Bounds on the hydrogen-migration energies of HSiO⁺

HSiO⁺ lies in the yz plane, with z pointing from Si to O and H on the +y side. The geometries, and the symmetries whose lowest states are wanted, are (each labelled in its own group):
∠HSiO | Si–H | Si–O | state | configuration
50° | 1.69 Å | 1.56 Å | ¹A′ in Cs | 6a′² 7a′² 8a′² 2a″² 9a′²
70° | 1.59 Å | 1.55 Å | ¹A′ in Cs | 6a′² 7a′² 2a″² 8a′² 9a′²
90° | 1.54 Å | 1.54 Å | ¹A′ in Cs | 6a′² 7a′² 8a′² 2a″² 9a′²
180° | 1.49 Å | 1.50 Å | ¹A₁ in C₂v | 5σ² 6σ² 7σ² 2π⁴

At each geometry Ĥ is the Coulomb Hamiltonian of 10 electrons (12 more are frozen) in 9 orbitals: the highest occupied orbitals of restricted Hartree–Fock in cc-pVTZ, and the virtual combinations that complete the STO-3G space by largest overlap. Its rounded integrals define a finite-basis problem, not the continuum one. Bound the energy differences, in mEh, from k Lanczos steps on each Hartree–Fock (HF) determinant. Bounds are rounded outwards. Widths are taken from the printed bounds; other table entries, intermediate steps and diagnostics use unrounded values.

As exceptions, Ritz differences, bounds on differences and percentages based on them come from bounds that are already rounded. The percentage after “at least” is rounded down.

Count each spectrum from its own HF energy (−364.045 Eh at 180°), so that the first Lanczos element is a₁ = 0. Later diagonal elements are a_k, and off-diagonal ones b_k. β is the second level rounded down, proved by an untimed Cholesky factorization of the whole matrix with its lowest state lifted. Percentages are the largest uncertified weights of excitations.
∠HSiO | HF energy | states | second level | β | largest part of b₁² | b₁ | a₂ | b₂
50° | −3.50407 | 2744 | 64% 9a′ → 10a′ | 141 | 8.4% 8a′ 2a″ → 10a′ 3a″ | 373.32 | 1658.31 | 925.57
70° | 64.93554 | 2744 | 52% 9a′ → 10a′ | 33 | 7.7% 8a′² → 10a′² | 386.04 | 1553.57 | 969.91
90° | 69.27418 | 2744 | 34% 8a′ → 10a′ | 18 | 12% 9a′² → 10a′² | 399.72 | 1575.43 | 1013.06
180° | 0 | 1436 | 89% 2π → 3π | 166 | 25% 2π² → 3π² | 391.13 | 1780.90 | 1045.49

The lowest Ritz value U is an upper bound, and Temple's U − σ²/(β − U) a lower one. Lehmann's, the best from the same moments, is the lowest level after adding the diagonal element that makes β an eigenvalue. Take k = 2. At 180°, U = 1780.90/2 − √(1780.90²/4 + 391.13²) ≈ −82.12, with the residual σ = 1045.49×82.12/√(391.13² + 82.12²) = 214.82, so Temple gives −82.12 − 214.82²/248.12 ≈ −269. Lehmann's extra element is 166 + 1045.49²/(1780.90 − 166 + 391.13²/166) = 596.9, which gives −225.7. At 70°, U = 1553.57/2 − √(1553.57²/4 + 386.04²) ≈ −90.64, with the residual σ = 969.91×90.64/√(386.04² + 90.64²) = 221.70, so Temple gives −90.64 − 221.70²/123.64 ≈ −488.2. Lehmann's extra element is 33 + 969.91²/(1553.57 − 33 + 386.04²/33) = 188.8, which gives −403.6.

To enclose the difference between 70° and 180° (uncertified, 47.21), start from that of the HF energies, add a bound on the first one's correlation energy, and subtract the opposite bound on the second's. The correlation energies shown use Lehmann's bound:
k | ms | correlation, 180° | correlation, 70° | Ritz difference (no bound) | Temple | Lehmann | width/difference
1 | 9 | [−921.6, 0] | [−4516.1, 0] | 64.9 | [−4451.2, 986.6] | [−4451.2, 986.6] | 120
2 | 18 | [−225.7, −82.1] | [−403.6, −90.6] | 56.4 | [−341.2, 242.5] | [−256.6, 200.1] | 9.7
3 | 27 | [−143.2, −98.3] | [−205.5, −110.4] | 52.84 | [−96.2, 123.9] | [−42.3, 97.8] | 3.0
4 | 37 | [−122.0, −103.7] | [−156.9, −117.8] | 50.84 | [−21.5, 85.1] | [11.7, 69.2] | 1.2
6 | 55 | [−111.7, −107.0] | [−132.7, −123.3] | 48.64 | [25.8, 60.7] | [39.2, 53.4] | 0.30
8 | 73 | [−109.4, −108.0] | [−128.3, −124.9] | 48.04 | [36.8, 51.4] | [44.6, 49.5] | 0.10
10 | 91 | [−108.70, −108.35] | [−126.9, −125.6] | 47.69 | [43.38, 48.56] | [46.38, 48.04] | 0.035
12 | 110 | [−108.501, −108.434] | [−126.44, −125.95] | 47.42 | [45.469, 47.568] | [46.929, 47.487] | 0.012
16 | 150 | [−108.464, −108.457] | [−126.218, −126.146] | 47.25 | [46.938, 47.272] | [47.174, 47.254] | 0.0017

Against the uncertified −108.46 and −126.19, the printed upper bounds at k = 4 are off by 4.76 and 8.39, which cancel to 3.63 in their difference. In the enclosure they add, along with Lehmann's 13.54 and 30.71, to 57.4 before its own rounding. The first row to prove that 70° lies above 180° is k = 4. Correlation within this space lowers the difference by at least 27%.

∠HSiO | largest weights (uncertified) | correlation, k = 16 | above 180° | kJ/mol | CCSD(T), kJ/mol
50° | 91% RHF | [−102.190, −102.181] | [2.762, 2.779] | [7.25, 7.30] | −2.8
70° | 86% RHF and 1.8% 9a′² → 10a′² | [−126.218, −126.146] | [47.174, 47.254] | [123.85, 124.07] | 121.7
90° | 85% RHF and 4.6% 9a′² → 10a′² | [−135.599, −135.540] | [42.132, 42.199] | [110.61, 110.80] | 117.5
180° | 91% RHF and 3.0% 2π² → 3π² | [−108.464, −108.457] | 0 | 0 | 0

No other symmetry of the same spin in this space falls below these bounds. So in this model any path from 180° through the 70° geometry climbs at least 123.85 kJ/mol; other paths are not bounded. The last column, uncertified, correlates the valence electrons in all of cc-pVTZ. It puts 70° 1.8% below the middle of its interval.